Ground-state conditions on ⟨X⟩ for the transverse-field Ising antiferromagnet on the bilayer anisotropic triangular lattice, J = (1, 0.5, 0.8), h = 3.5

Spins 1/2 with Pauli matrices X, Y, Z sit on the infinite bilayer anisotropic triangular lattice. Its 2D cell has two sites (A1, A2), and A1(0,1) is A1 shifted by (0,1) cells. Each cell's seven bonds form three symmetry classes:
class 1, J₁ = 1: A1–A1(0,1), A1–A1(1,−1), A2–A2(0,1), A2–A2(1,−1) (in a layer, making separate nets)
class 2, J₂ = 0.5: A1–A1(1,0), A2–A2(1,0) (in a layer, making chains)
class 3, J₃ = 0.8: A1–A2 (rungs, making dimers)
H = Σ J ZᵢZⱼ − h Σ Xᵢ counts each bond once, with h = 3.5. Bound x, the mean of ⟨X⟩ over the sites, from both sides, for every periodic state that has the least energy per site, e.

Bounds and ranges are rounded outwards (lower ends down, upper ends up). Widths and percentages come from the printed numbers.

Let z₁, z₂, z₃ be the means of ⟨ZZ⟩ over each class and x that of ⟨X⟩ over the sites. Then e = 2z₁ + 0.5 z₂ + 0.4 z₃ − 3.5 x. A ground state is stationary, ⟨[H, O]⟩ = 0 for any local O. It is also stable, ⟨P†[H, P]⟩ ≥ 0, as no local operator P can lower its energy (Bratteli–Kishimoto–Robinson). Both conditions are linear in the state, so they survive averaging over symmetries.

Call A1 site 0 and its neighbours A1(0,1), A1(0,−1), A1(1,−1), A1(−1,1), A1(1,0), A1(−1,0), A2 sites 1 to 7. Then
  [H, Z₀]/2i = 3.5 Y₀
  [H, Y₀]/2i = −3.5 Z₀ − X₀Z₁ − X₀Z₂ − X₀Z₃ − X₀Z₄ − 0.5 X₀Z₅ − 0.5 X₀Z₆ − 0.8 X₀Z₇
For P = aZ₀ + ibY₀, stability reads a²(3.5 x) + 2ab(3.5) + b²(3.5 x − 4z₁ − z₂ − 0.8 z₃) ≥ 0 for all real a and b. So x > 0 and, since |⟨ZZ⟩| ≤ 1, the determinant gives 3.5 x² + 5.8 x ≥ 3.5. That alone proves x ≥ 0.470.
Stationarity of Y₀Z₁, with equivalent strings merged, is
  −x + 3.5 ⟨Y₀Y₁⟩ − 3.5 z₁ − ⟨X₀Z₁Z₂⟩ − ⟨X₀Z₁Z₃⟩ − ⟨X₀Z₁Z₄⟩ − 0.5 ⟨X₀Z₁Z₅⟩ − 0.5 ⟨X₀Z₁Z₆⟩ − 0.8 ⟨X₀Z₁Z₇⟩ = 0.

Any state bounds e from above. These repeat a unit along the given cell vectors, perhaps with commuting or disjoint gates on top, so that interval arithmetic can evaluate them on the infinite lattice.
optimized unit | repeated by | e ≤
four unentangled spins | (1,0) (1,−2) | −3.5118
four spins with 14 commuting gates exp(−iθSᶻSᶻ), one a bond, in local axes | (1,0) (1,−2) | −3.6534
one 16-site cluster | (3,−2) (1,2) | −3.6157
one 16-site cluster joined by four 4-site gates | (3,−2) (1,2) | −3.6588

The matrix ⟨P†Q⟩ over any list of operators is positive semidefinite in every state. A ground state averaged over symmetries keeps its energy, so entries can be equated under translations and 8 point operations, and many vanish or coincide by spin symmetries and time reversal. Optimizing over the remaining entries, or moments, is a semidefinite program, whose dual certificate is verified in interval arithmetic. The list is centred on A1, with 1 included, and reach is the sum of an operator's sites' distances from the centre, in bonds. This positivity uses X, Y, Z to reach 3 (168); H's own bond strings to reach 4 (61); other Pauli strings on bonds to reach 2 (104). Stability uses X, Y, Z to reach 1 (24); bond strings to reach 1 (63). The equations come from those short products O of two listed operators whose commutator needs no new moment. Each row minimizes and maximizes x, and also e where no trial energy is assumed.
row | constraints | moments | equations | x | width, of the possible 2 | e | seconds for x
1 | positivity, and e at most the unentangled state's | 1182 | 0 | 0.718 to 1.000 | 14% | ≥ −3.6750 | 3
2 | positivity, and e at most the best trial state's | 1182 | 0 | 0.891 to 0.975 | 4.2% | ≥ −3.6750 | 3
3 | positivity and stationarity, with no trial state | 1182 | 21 | −0.931 to 0.956 | 94% | −3.6750 to 3.9898 | 3
4 | row 3, and stability for P on one site | 1182 | 21 | 0.828 to 0.956 | 6.4% | −3.6750 to −3.5074 | 3
5 | row 3, and stability for sums of one-site operators | 1182 | 21 | 0.886 to 0.956 | 3.5% | −3.6750 to −3.6208 | 4
6 | row 5, with bond strings in those sums | 1342 | 48 | 0.923 to 0.956 | 1.7% | −3.6748 to −3.6553 | 6
7 | row 6 without stationarity | 1342 | 0 | 0.904 to 0.961 | 2.9% | −3.6750 to −3.6525 | 6
8 | row 6, and e at most the best trial state's | 1342 | 48 | 0.923 to 0.956 | 1.7% | ≥ −3.6748 | 7
9 | row 8 with longer lists | 3250 | 189 | 0.936 to 0.954 | 0.90% | ≥ −3.6737 | 49

Row 9 takes other Pauli strings on bonds to reach 3 (344) for positivity and X, Y, Z to reach 2 (78) for stability. The trial energy alone (row 2) leaves a window of 0.084, stability and stationarity alone (row 6) leave 0.033, and together (row 8) they leave 0.033. With no wavefunction at all, the conditions prove e ≤ −3.6553, which beats the unentangled state but not the best one.

The rows' certificates aren't printed. Row 9 gives the best lower bound on e, and a trial state the best upper one. So −3.6737 ≤ e ≤ −3.6588, which is 0.1470 to 0.1619 below the unentangled state's −3.5118. Diagonalizing 16 sites with periods (3,−2) (1,2) gives an uncertified −3.6662.
The result is 0.936 ≤ x ≤ 0.954, from row 9. The unentangled state has 0.921, which is ruled out, and the best trial state has 0.956, which is ruled out. Row 8 also bounds other symmetry-averaged means:
mean | proved range
z₁ | −0.187 to −0.126
z₂ | −0.039 to 0.053
z₃ | −0.193 to −0.121
ZZ on A1–A2(1,0) (2 steps apart) | −0.079 to 0.030
ZZ on A1–A2(0,1) (2 steps apart) | 0.027 to 0.115
ZZ on A1–A2(1,1) (3 steps apart) | −0.063 to 0.077

At other fields, row 6 needs no trial state to give:
h | x | e | width of e's range, relative to its lower end
0.5 | 0.132 to 0.739 | −1.9331 to −0.7572 | 61%
1.5 | 0.408 to 0.860 | −2.2058 to −1.7451 | 21%
2.5 | 0.709 to 0.924 | −2.7932 to −2.6951 | 3.5%
4.5 | 0.967 to 0.973 | −4.6338 to −4.6270 | 0.15%
5.5 | 0.979 to 0.982 | −5.6096 to −5.6065 | 0.055%
7.5 | 0.989 to 0.990 | −7.5811 to −7.5801 | 0.013%